Cutting planes from counting electrons and coupling spins: 5 electrons in 5 orbitals of TiNCl⁻ with its Ti–Cl bond stretched to 3.65 Å

TiNCl⁻, linear at the metal, with its Ti–Cl bond stretched from 2.28 to 3.65 Å. It lies along z. Bond lengths in Å: Ti–N 1.62. We keep 5 electrons in 5 localized ROHF/def2-SVP orbitals of the doublet, and freeze the other 42. Filled in the mean field: 1 = σ(Ti–N), 2 = πy(Ti–N). Half filled: 3 = dxy(Ti). Empty: 4 = πy*(Ti–N), 5 = σ*(Ti–N).

H = Σ h_pq E_pq + ½ Σ (pq|rs)(E_pq E_rs − δ_qr E_ps), where E_pq = a_p†a_q + b_p†b_q, and a and b annihilate up and down electrons. Our bounds are for this finite model, defined by these rounded integrals, with h_pq = h_qp, (pq|rs) = (qp|rs) = (rs|pq) and all others zero. All energies are in millihartree.
h11 = −2341, h22 = −1941, h33 = −1727, h44 = −1745, h55 = −1711, h15 = 115, h24 = 10
(11|11) = 635, (11|22) = 497, (11|33) = 436, (11|44) = 493, (11|55) = 546, (22|22) = 510, (22|33) = 341, (22|44) = 418, (22|55) = 430, (33|33) = 639, (33|44) = 539, (33|55) = 496, (44|44) = 564, (44|55) = 520, (55|55) = 553
(12|12) = 36, (13|13) = 8, (14|14) = 11, (15|15) = 162, (23|23) = 6, (24|24) = 102, (25|25) = 15, (34|34) = 20, (35|35) = 17, (45|45) = 16
(11|15) = −68, (11|24) = −21, (22|15) = −92, (22|24) = −77, (33|15) = 125, (33|24) = 109, (44|15) = 66, (44|24) = 59, (55|15) = 25, (55|24) = 26
(12|14) = −5, (12|25) = −18, (12|45) = 14, (13|35) = 11, (14|25) = 9, (14|45) = 3, (15|24) = 105, (23|34) = 9, (25|45) = −3

How far can a lower bound on the energy E of the lowest doublet be raised by linear inequalities that can be derived by hand, with no new matrix conditions? The variational 2-RDM (two-electron reduced density matrix) lower bound, or bootstrap, is a semidefinite program. Its unknowns are the one- and two-body moments (expectation values), and it minimizes ⟨H⟩ under conditions that the true state meets. The moments that it finds, the minimizer, need not be those of any state. They can be taken real, and averaged over spin rotations and the changes of orbitals' signs that leave H unchanged. For an open shell, averaging over rotations makes the program smaller but the bound weaker. We start with the sum rules ⟨N⟩ = 5, ⟨E_pq N⟩ = 5⟨E_pq⟩ and ⟨S²⟩ = ¾, and with ⟨O†O⟩ ≥ 0 for every O that removes two electrons (the P condition), adds two (Q) or moves one (G). At each step we try several further conditions, and keep the cheapest that gains at least three quarters as much as the best.

For orbital 1, say, α1 = a1†a1, β1 = b1†b1, α1′ = 1 − α1, n1 = E11, m1 = 2 − n1, q1 = n1 − 1, S1 is its spin, and s1 and d1 project on single and double occupation. A configuration lists the number of electrons in each orbital. The upper bound comes from a trial state, here the lowest doublet eigenvector, at −5755.573. Its main configurations, with their weights rounded down, are 22100 93.3%, 11111 2.5%, 02102 1.3%, 20120 1.2%, 21110 1.1%, 12101 0.15%. Numbers are computed in floating point unless they are called proved. Proved bounds are rounded outwards. Unproved energies and gains can be off by 1 in their last digit, as we round them so that they add up. Working uses the printed numbers, an expectation value given without working uses the unrounded moments, and a 0 may be a small number rounded.

Step 1. P, Q and G give −5760.095, which leaves a gap of 4.522. We show a few of the moments, rounded, in units of 10⁻⁴. We mostly pick ones that differ a lot from the trial state's, or that a test below depends on.
moment | meaning | trial state | minimizer
d4 | πy*(Ti–N) doubly occupied | 135 | 191
m1q3 | holes in σ(Ti–N) times excess electrons in dxy(Ti) | 0 | −28
S1·S3 | spin correlation of σ(Ti–N) and dxy(Ti) | −6 | 83
S2·S3 | spin correlation of πy(Ti–N) and dxy(Ti) | −77 | −305
S3·S4 | spin correlation of dxy(Ti) and πy*(Ti–N) | 44 | 145
E31² | a pair from σ(Ti–N) to dxy(Ti) | 0 | −24
E51² | a pair from σ(Ti–N) to σ*(Ti–N) | −2238 | −2482
Against the trial state, the minimizer changes the terms of H that move no electrons by +8.26. Among the others, it saves most on moving a pair from σ(Ti–N) to σ*(Ti–N) (−3.95), then two electrons from σ(Ti–N) and πy(Ti–N) to πy*(Ti–N) and σ*(Ti–N) (−3.01), then a pair from πy(Ti–N) to πy*(Ti–N) (−2.75).

To find the numbered tests, we scan thousands of simple inequalities at the minimizer, and pick a few that it breaks, favouring short ones with a large estimated gain. For contrast, we sometimes add one that it meets.

(1) An orbital that is empty or doubly occupied acts as a spin ½ (Anderson's pseudospin), which adding a pair flips. W = ¼[(n1 − 1)(n3 − 1) − (E13² + E31²)] is a product of the pseudospins of σ(Ti–N) and dxy(Ti). It is ¼ or −¾ if neither is singly occupied, and otherwise 0. So W ≤ ¼(1 − s3).
⟨¼(1 − s3) − W⟩ = ⟨¼ − ¼ q3 − ¼ s3 + ¼ m1q3 + ½ E31²⟩ = 2500 − ¼(−7) − ¼(9985) + ¼(−28) + ½(−24) = −13.5, which is impossible. The trial state gives 0.

(2) Let T = S2 + S3 + S4, the spin of πy(Ti–N), dxy(Ti) and πy*(Ti–N), and X = s3 − s2 − s4. If just 3 is singly occupied, X = 1 and a spin is left over, so T² ≥ ¾. Otherwise X ≤ 0. So T² ≥ ¾X.
⟨T² − ¾X⟩ = ⟨(3/2) s2 + (3/2) s4 + 2 S2·S3 + 2 S2·S4 + 2 S3·S4⟩ = (3/2)(374) + (3/2)(379) + 2(−305) + 2(−248) + 2(145) = 313.5, so it holds. The trial state gives 583.

(3) The spin of dxy(Ti) can couple to πy*(Ti–N) only while that holds one electron, and S3·S4 is −¾ in a singlet and ¼ in a triplet. So S3·S4 ≤ ¼ s4.
⟨¼ s4 − S3·S4⟩ = ¼(379) − 145 ≈ −50, which is impossible. The trial state gives 50. Mixing in 50/100 ≈ 50% of the trial state would repair it, so alone it can close at most that much of the gap.

(4) While πy(Ti–N) holds one electron, the other orbitals have spin 0 or 1, to make ½ in all. Then S2·S = ½(S² + S2² − (S − S2)²) is ¾ or −¼. So S2·S ≥ −¼ s2.
⟨S2·S⟩ = ⟨¾ s2 + S1·S2 + S2·S3 + S2·S4 + S2·S5⟩ = ¾(374) + (−45) + (−305) + (−248) + 36 = −281.5
⟨¼ s2 + S2·S⟩ = ¼(374) + (−281.5) = −188, which is impossible. The trial state gives 51. So alone it can close at most 188/239 ≈ 79% of the gap.

A triangle inequality says that the probabilities of an occupation pattern on three spin orbitals and of its opposite have a nonnegative sum.
A condition's cost is its number of Lagrange multipliers: one for an equation or inequality, and r(r + 1)/2 for each spin block with r rows, which makes 1000 for P, Q and G. Its gain is the rise in the bound when we add it and solve again.
condition | cost | gain
(1) alone | 1 | 0.001
(3) alone | 1 | 0.141
(4) alone | 1 | 0.148
(1), (3) and (4) | 3 | 0.272
(4) for every choice of orbitals | 5 | 0.159
(1) for every choice of orbitals | 20 | 0.028
(3) for every choice of orbitals | 20 | 0.172
(2) for every choice of orbitals | 30 | 0.000
all triangle inequalities | 240 | 0.160
We keep (1), (3) and (4), and the gap falls to 4.250.

Step 2.
moment | meaning | trial state | minimizer
m2n4 | holes in πy(Ti–N) times electrons in πy*(Ti–N) | 914 | 1106
S2·S3 | spin correlation of πy(Ti–N) and dxy(Ti) | −77 | −145
S3·S5 | spin correlation of dxy(Ti) and σ*(Ti–N) | −10 | 83
E32² | a pair from πy(Ti–N) to dxy(Ti) | 0 | −20
E51² | a pair from σ(Ti–N) to σ*(Ti–N) | −2238 | −2468

(5) W = ¼[(n2 − 1)(n3 − 1) − (E23² + E32²)] is a product of the pseudospins of πy(Ti–N) and dxy(Ti). It is ¼ or −¾ if neither is singly occupied, and otherwise 0. So W ≤ ¼(1 − s3).
⟨¼(1 − s3) − W⟩ = ⟨¼ − ¼ q3 − ¼ s3 + ¼ m2q3 + ½ E32²⟩ = 2500 − ¼(−4) − ¼(9985) + ¼(−25) + ½(−20) = −11.5, which is impossible. The trial state gives 0.

(6) X = α2′ + β2′ − α4 takes integer values, so X(X − 1) ≥ 0.
⟨½X(X − 1)⟩ = ⟨α4 + α2′β2′ − α2′α4 − β2′α4⟩ = 374 + 169 − 356 − 197 = −10, which is impossible. The trial state gives 3. So alone it can close at most 10/13 ≈ 77% of the gap.

(7) W = S1·S5 − S3·S5 vanishes unless σ*(Ti–N) has an unpaired electron. If only orbital 1 has one too, W ≥ −¾, and if only 3 has, W ≥ −¼. If both have, W is 0 in the quartet and ±½√3 in the doublets. So, rounding down, W ≥ −⅞ s5.
⟨⅞ s5 + S1·S5 − S3·S5⟩ = ⅞(267) + (−191) − 83 ≈ −40, which is impossible. The trial state gives 67. So alone it can close at most 40/107 ≈ 37% of the gap.

condition | cost | gain
(5) alone | 1 | 0.015
(6) alone | 1 | 0.012
(7) alone | 1 | 0.032
(5) for every choice of orbitals | 20 | 0.015
(6) for every choice of orbitals | 20 | 0.021
(2) for every choice of orbitals | 30 | 0.000
(7) for every choice of orbitals | 60 | 0.033
all triangle inequalities | 240 | 0.135
We keep all triangle inequalities, and the gap falls to 4.115.

Step 3.
moment | meaning | trial state | minimizer
d4 | πy*(Ti–N) doubly occupied | 135 | 195
S1·S3 | spin correlation of σ(Ti–N) and dxy(Ti) | −6 | −55
S3·S4 | spin correlation of dxy(Ti) and πy*(Ti–N) | 44 | 86
S3·S5 | spin correlation of dxy(Ti) and σ*(Ti–N) | −10 | 74
E51² | a pair from σ(Ti–N) to σ*(Ti–N) | −2238 | −2485

(8) W = 3 S2·S4 − 5 S3·S4 vanishes unless πy*(Ti–N) has an unpaired electron. If only orbital 2 has one too, W ≥ −9/4, and if only 3 has, W ≥ −5/4. If both have, W is −½ in the quartet and −3 or 4 in the doublets. So W ≥ −3 s4.
⟨3 s4 + 3 S2·S4 − 5 S3·S4⟩ = 3(342) + 3(−243) − 5(86) = −133, which is impossible. The trial state gives 184. So alone it can close at most 133/317 ≈ 42% of the gap.

condition | cost | gain
(8) alone | 1 | 0.104
(7) alone | 1 | 0.023
(8) for every choice of orbitals | 60 | 0.125
(7) for every choice of orbitals | 60 | 0.114
The last addition has raised the gain of (7) for every choice of orbitals from 0.033 to 0.114. We keep (8) alone, and the gap falls to 4.011.

One more scan finds no promising inequality that differs much from the earlier tests, so we stop.

Erdahl's T1 condition is ⟨O†O + OO†⟩ ≥ 0 for any sum O of products of three annihilators. The three-body terms cancel. T2 is like T1, but for products of a creator followed by two annihilators. T2′ extends T2 by letting each of its two squares add its own single annihilators, on any of the same orbitals, to O.
These three additions cost 244, and close 11% of the gap. Leaving out each addition in turn would lose 0.000, 0.207 and 0.104. So (1), (3) and (4) could now be dropped. For comparison, P, Q and G would leave 1.927 with all of T1 at a cost of 875, or 0.793 with all of T2′ at a cost of 10455. On top of all of T2′, our inequalities would add next to nothing.

For the member of the multiplet with Sz = S, which S₊ annihilates, instead of the average over rotations, P, Q and G alone would cost 2795 and leave an energy gap of 2.014.

For the conditions that we kept, the Lagrange multipliers write H as a constant plus terms with nonnegative expectation values (a sum-of-squares certificate, too long to print). Rounding them and the trial state, checking in exact arithmetic and rounding the result outwards proves −5759.584 ≤ E ≤ −5755.572.
Evaluating the certificate in the trial state shows where the remaining gap is, rounded so as to add up: 0.542 in P, 0.172 in Q, 2.814 in G, 0.328 in all triangle inequalities and 0.155 in (8). The other condition has under 0.001.